Three bosons in a quartic double well, in one dimension

Three bosons (ħ = m = 1) move in the continuum on the whole line, in the potential v(x) = 0.25x⁴ − 2x². They have the Rydberg-dressed repulsion w(r) = 0.5/[1 + r⁶]. E is the lowest level, and E′ the second level.

Bounds, including those on v and orbital energies, are rounded outwards (lower ones down, upper ones up). Tabulated gaps come from the printed numbers.

Cutting the line at ±5 with Neumann conditions can only lower E, and v ≥ 106.250 outside. With one, two or three particles out there, their repulsion dropped and the rest bounded as below, the energy is at least −5.313 + 106.250 = 100.937, −2.662 + 2 × 106.250 = 209.838 or 3 × 106.250 = 318.750. So a lower bound for |x| < 5 holds on the whole line, up to 100.937.

Inside the cuts, orbitals 1 to 3 have energies of at least −2.662, −2.652, −0.511. Dropping w gives E ≥ −3 × 2.662 = −7.986.

A preliminary trial state gives E ≤ −7.55. Bazley's inequality w ≥ P[P(w + c)⁻¹P]⁻¹P − c holds for any projection P and shift c > 0. If P keeps the orbital products with energy under the cutoff −7.55 + 3c, all others stay at or above −7.55, and a finite matrix gives the bound. Projected singly, the pairs in the orbitals (1,1,1), even or odd under exchange, would trade means for harmonic means:
pair | number | ⟨w⟩ | 1/⟨1/(w + 0.5)⟩ − 0.5
(1,1) even | 3 | 0.214 | 0.144
First order is about −7.986 + 3 × 0.214 ≈ −7.344. The cutoff −6.05 keeps four states and gives −7.574. The best trial state's main configurations in the first eight orbitals have these uncertified weights.
orbitals | energy | in that matrix's lowest state | in the best trial state
(1,1,1) | −3 × 2.662 = −7.986 | 0.7606 | 0.7594
(1,2,2) | −2.662 − 2 × 2.652 = −7.966 | 0.2394 | 0.2394
(2,2,3) | −2 × 2.652 − 0.511 = −5.815 | left out | 0.0003
(1,1,3) | −2 × 2.662 − 0.511 = −5.835 | left out | 0.0002
all others | – | under 0.0005 | 0.0007

Rayleigh–Ritz with walls at ±5 gives upper bounds, and gaps are relative to w's effect, 0.432.
c | cutoff | Neumann states | lower | upper | gap | time
0.5 | −6.05 | 4 | −7.574 | −7.550 | 5.6% | 20 ms
1 | −4.55 | 10 | −7.564 | −7.551 | 3.0% | 20 ms
2 | −1.55 | 26 | −7.5551 | −7.5536 | 0.35% | 30 ms
5 | 7.45 | 122 | −7.55432 | −7.55410 | 0.051% | 40 ms
10 | 22.45 | 428 | −7.554175 | −7.554144 | 0.0072% | 0.098 s
20 | 52.45 | 1545 | −7.554161 | −7.554149 | 0.0028% | 1.3 s
So −7.554161 ≤ E ≤ −7.554149. Even without w, the enclosures of the orbital energies would leave a gap of 8.2×10⁻⁶. The trial state has ⟨Σw⟩ ≈ 0.421 and largest natural occupations 2.519, 0.480, 0.001, under 0.001.

The same method encloses the other states.
state | bound without w (inside the cuts) | main orbitals and weight | lower | upper | minus E
second level | −7.976 | (2,2,2), 74% | −7.528488 | −7.528477 | [0.025661, 0.025684]
third level | −7.966 | (1,2,2), 76% | −6.695679 | −6.695664 | [0.858470, 0.858497]

Other repulsions give:
w | E | E′ − E
0.05/[1 + r⁶] | [−7.93736, −7.93734] | [0.01975, 0.01979]
0.125/[1 + r⁶] | [−7.87272, −7.87270] | [0.02075, 0.02079]
0.25/[1 + r⁶] | [−7.76592, −7.76590] | [0.02225, 0.02229]
0.75/[1 + r⁶] | [−7.34485, −7.34479] | [0.02966, 0.02979]